Closed-form bounds for a 14-site piece of the square lattice in the Hubbard model

The sites, with one orbital each, lie on a square grid:

 1   2   3
 4   5   6   7
         8   9  10  11
        12  13  14

The 18 nearest-neighbour bonds are 1–2–3, 4–5–6–7, 8–9–10–11, 12–13–14, 1–4, 2–5, 3–6, 6–8, 7–9, 8–12, 9–13 and 10–14. The Hamiltonian is H = −t Σ hᵢⱼ + U Σ nᵢ↑nᵢ↓, where hᵢⱼ = Σσ (c†ᵢσ cⱼσ + h.c.) hops along a bond. Here t = 1 and U = 1, so energies are in units of t.

We bracket E₀, the lowest energy of this finite lattice model with 14 electrons, from the bond graph and its spectrum. Working figures are rounded, while bounds come from interval arithmetic.

Bounds are rounded outwards (lower ones down, upper ones up), and working figures to the nearest. Gaps and percentages come from the printed bounds, and a percentage after “at least” is rounded down.

The graph is bipartite, with the seven sites 1, 3, 5, 7, 8, 10 and 13 on one sublattice and seven on the other, so by Lieb's theorem the ground state has spin 0. Its adjacency matrix A has no zero eigenvalues, and the eigenvalues are ±x, where y = x² solves y⁷ − 18y⁶ + 110y⁵ − 276y⁴ + 295y³ − 127y² + 20y − 1 = 0. So x = 2.8463, 2.3618, 1.5268, 1.1137, 0.7033, 0.3921 and 0.3172. Dropping the repulsion gives E₀ ≥ −2Σx ≥ −18.523.

Langer and Mattis's bound splits H − 3.5 by spin, into two copies of Tσ + 0.25Σsᵢ(nᵢσ − ½), where Tσ is one spin's hopping and sᵢ = 2nᵢ,−σ − 1 = ±1 is conserved. With s the diagonal matrix of those signs, each is at least −½tr√(A² + 0.0625 − 0.25(As + sA)). Changing sign on one sublattice reverses only the last term, so by concavity it can be dropped:
E₀ ≥ 3.5 − tr√(A² + 0.0625) ≈ 3.5 − 2(2.8573 + 2.3750 + 1.5471 + 1.1414 + 0.7464 + 0.4650 + 0.4039) = −15.5722, and the certified bound is E₀ ≥ −15.573.

Counting closed walks avoids the eigenvalues. From tr A² = 36, Jensen's inequality gives E₀ ≥ 3.5 − 14√(18/7 + 0.0625) ≥ −19.222. The graph has 18 bonds, 33 two-bond paths, 58 three-bond paths, 13 three-armed stars, five 4-cycles, 19 tailed 4-cycles and three 6-cycles, so tr A⁴ = 2×18 + 4×33 + 8×5 = 208 and tr A⁶ = 2×18 + 12×33 + 6×58 + 12×13 + 48×5 + 12×19 + 12×3 = 1440. The Gauss rule with these moments of y = x² has nodes at the roots of 101y² − 792y + 536, 0.7481 and 7.0934, with weights 9.9772 and 4.0228. It can only overestimate √(y + 0.0625), whose fourth derivative is negative, so E₀ ≥ −16.245, which recovers 82% of the 3.649 that Jensen lost.

From above, the free determinant has double occupancy 1/4 on each site, so E₀ ≤ 3.5 − 2Σx ≤ −15.022.

The free determinant Φ can also be mixed with Σ(nᵢ↑ − ½)(nᵢ↓ − ½)Φ. Φ's bond orders pᵢⱼ = (sign A)ᵢⱼ are 0.646 (1–2), 0.514 (1–4), 0.745 (2–3), 0.061 (2–5), 0.414 (3–6), 0.696 (4–5), 0.596 (5–6), 0.404 (6–7), 0.361 (6–8), 0.715 (7–9), 0.305 (8–9), 0.739 (8–12), 0.345 (9–10), 0.292 (9–13), 0.823 (10–11), 0.420 (10–14), 0.471 (12–13) and 0.715 (13–14). Before rounding, they have Σp⁴ = 2.6005 over all pairs and Σp³ = 3.5164 over bonds. By Wick's theorem the new state has norm² v = (14 + 2×2.6005)/16 = 1.2001, and lies (18.5224 + 2×3.5164)/(4v) = 5.3236 above Φ. This two-state mixture has about −15.0224 + 2.6618 − √(2.6618² + v), and gives E₀ ≤ −15.239.

With the two-state mixture, −15.573 ≤ E₀ ≤ −15.239, a gap of 2.2% of that state's binding energy from separate sites. A matrix-product state of bond dimension 200 reaches −15.303, so at least 19% of that gap is on the upper side. The ground state is also a trial state at any other U′, with energy E₀ + (U′ − 1)D, where D = Σ⟨nᵢ↑nᵢ↓⟩. Langer and Mattis's bound is −18.523 at U′ = 0 and −13.444 at U′ = 2, so (−13.444 + 15.303)/1 ≤ D ≤ (−15.303 + 18.523)/1. The mean double occupancy D/14 therefore lies between 0.132 and 0.230.